Ground-state bootstrap of two coupled Kerr oscillators with two-photon driving

Bosonic modes a and b have, with no cut-off on the number of quanta,
  H = a†²a² − 2a†a + 2(a†² + a²) + b†²b² − 2b†b + 2(b†² + b²) − 0.5(a†b + b†a) − 0.25a†b†ab.
Bound its lowest eigenvalue E₀ on both sides.

Bounds, including derived ones, are rounded outwards (lower ones down, upper ones up). Widths and growth factors come from the printed numbers, and keep two significant digits.

Means are taken in a ground state, averaged over (a, b) → (−a, −b), (a, b) → (b, a) and complex conjugation, so they are real. The equations of motion are
  [a, H] = 2a†a² − 0.25b†ab + 4a† − 2a − 0.5b
  [b, H] = −0.25a†ab + 2b†b² − 0.5a + 4b† − 2b
Stationarity, ⟨[O, H]⟩ = 0, gives
  O = a²: 4⟨a†a³⟩ − 0.5⟨b†a²b⟩ − 2⟨a²⟩ + 8⟨a†a⟩ − ⟨ab⟩ + 4 = 0
  O = ab: 1.75⟨a†a²b⟩ + 1.75⟨b†ab²⟩ − 0.5⟨a²⟩ − 4.25⟨ab⟩ + 8⟨b†a⟩ − 0.5⟨b²⟩ = 0
  O = b²: −0.5⟨a†ab²⟩ + 4⟨b†b³⟩ − ⟨ab⟩ − 2⟨b²⟩ + 8⟨b†b⟩ + 4 = 0
No operator lowers the ground energy, so ⟨O†[H, O]⟩ ≥ 0:
  O = a: −2⟨a†²a²⟩ + 0.25⟨a†b†ab⟩ − 4⟨a²⟩ + 2⟨a†a⟩ + 0.5⟨b†a⟩ ≥ 0
  O = a†: 2⟨a†²a²⟩ − 0.25⟨a†b†ab⟩ + 4⟨a²⟩ + 2⟨a†a⟩ − 0.5⟨b†a⟩ − 0.25⟨b†b⟩ − 2 ≥ 0
  O = a†a: −8⟨a²⟩ + 0.5⟨b†a⟩ ≥ 0
  O = a†b: 2.25⟨a†²b†a²b⟩ − 2.25⟨a†b†²ab²⟩ + 0.5⟨a†b†a²⟩ + 4⟨b†a²b⟩ − 4⟨a†ab²⟩ + 4.5⟨a†b†ab⟩ − 0.5⟨b†²ab⟩ − 2.25⟨b†²b²⟩ + 0.5⟨b†a⟩ − 4⟨b²⟩ ≥ 0

For a short certificate, H equals −25.3 + Σ v†Gv, where the positive pivots of G's Gaussian elimination show that it is a sum of squares:
  v = (b², a², b†b, a†a, b†², a†², 1), G = [0.39955, 0.0088, −0.165, 0.0299, 0, 0, 2.02; 0.0088, 0.39955, 0.0299, −0.165, 0, 0, 2.02; −0.165, 0.0299, 0.5424, −0.125, 0.165, −0.0299, −1.6376; 0.0299, −0.165, −0.125, 0.5424, −0.0299, 0.165, −1.6376; 0, 0, 0.165, −0.0299, 0.05805, −0.0088, −0.35; 0, 0, −0.0299, 0.165, −0.0088, 0.05805, −0.35; 2.02, 2.02, −1.6376, −1.6376, −0.35, −0.35, 25.0678], pivots ≈ 0.40, 0.40, 0.47, 0.45, 2.5×10⁻⁴, 2.5×10⁻⁴, 0.028
    v†Gv = a†²a² − 0.25a†b†ab + b†²b² + 2(a†² + a²) − 2.5006a†a + 2(b†² + b²) − 2.5006b†b + 25.3
  v = (b, a), G = [0.5006, −0.5; −0.5, 0.5006], pivots ≈ 0.50, 0.0012
    v†Gv = 0.5006a†a − 0.5(a†b + b†a) + 0.5006b†b
So E₀ ≥ −25.3.

By themselves, squares O†O with O above degree 2 add nothing, since their leading terms can't cancel. They count in the rows that impose both ⟨O†O⟩ ≥ 0 and ⟨O†[H, O]⟩ ≥ 0. The table has the least and greatest ⟨H⟩ that the constraints allow, for all O up to a degree, from exactly checked semidefinite duals. The width between them is relative to 0.595, the best upper bound's gain over the best coherent state, whose energy is about −24.143.

constraints | free moments | lower | upper | width | seconds
squares only | 15 | −24.870 | none | — | 0.04
both, degree 2 | 21 | −24.865 | −7.208 | 30 | 0.1
both, degree 3 | 44 | −24.758 | −16.867 | 13 | 0.3
both, degree 4 | 78 | −24.738418 | −17.655 | 12 | 2
both, degree 5 | 125 | −24.738378812 | −21.065 | 6.2 | 14
both, degree 6 | 187 | −24.738378771 | −24.738301 | 1.3×10⁻⁴ | 79

A trial state with 30 oscillator states a mode gives E₀ ≤ −24.738378770. With constraints left out at degree 4, each bound's distance from the opposite end of the best interval, [−24.738378771, −24.738378770], grows by the factor in brackets:

restriction | lower | upper
O above degree 2 only annihilates | −24.828 (×2300) | −16.192 (×1.2)
O above degree 2 has at most one creation operator | −24.7452 (×170) | −17.546 (×1.0)
no O above degree 2 mixes modes | −24.7440 (×140) | −17.509 (×1.0)
⟨O†[H, O]⟩ ≥ 0 only to degree 3, stationarity kept | −24.738424 (×1.2) | −17.654 (×1.0)
⟨O†O⟩ only to degree 3 | −24.7420 (×92) | −17.637 (×1.0)

With ⟨H⟩ at most the trial state's energy, the constraints bound other means, beside uncertified values.

mean of | certified at degree 4 | an optimum with squares only
a†a | [3.87620, 3.87637] | 3.89
a†²a² | [13.91790, 13.91879] | 13.82
a†² + a² | [−7.36138, −7.36118] | −7.34
a†b + b†a | [7.67117, 7.67166] | 7.56
a†b† + ab | [−7.73730, −7.73687] | −7.60
a†b†ab | [15.15585, 15.15683] | 15.21

The best coherent state, rounded to a = 1.9i and b = 1.9i, gives E₀ ≤ −24.123. The ratio ⟨a†²a²⟩/⟨a†a⟩² is in [0.9262, 0.9264], so the number distribution is narrower than Poisson's. The covariance of a†a and b†b is positive, in [0.1296, 0.1320].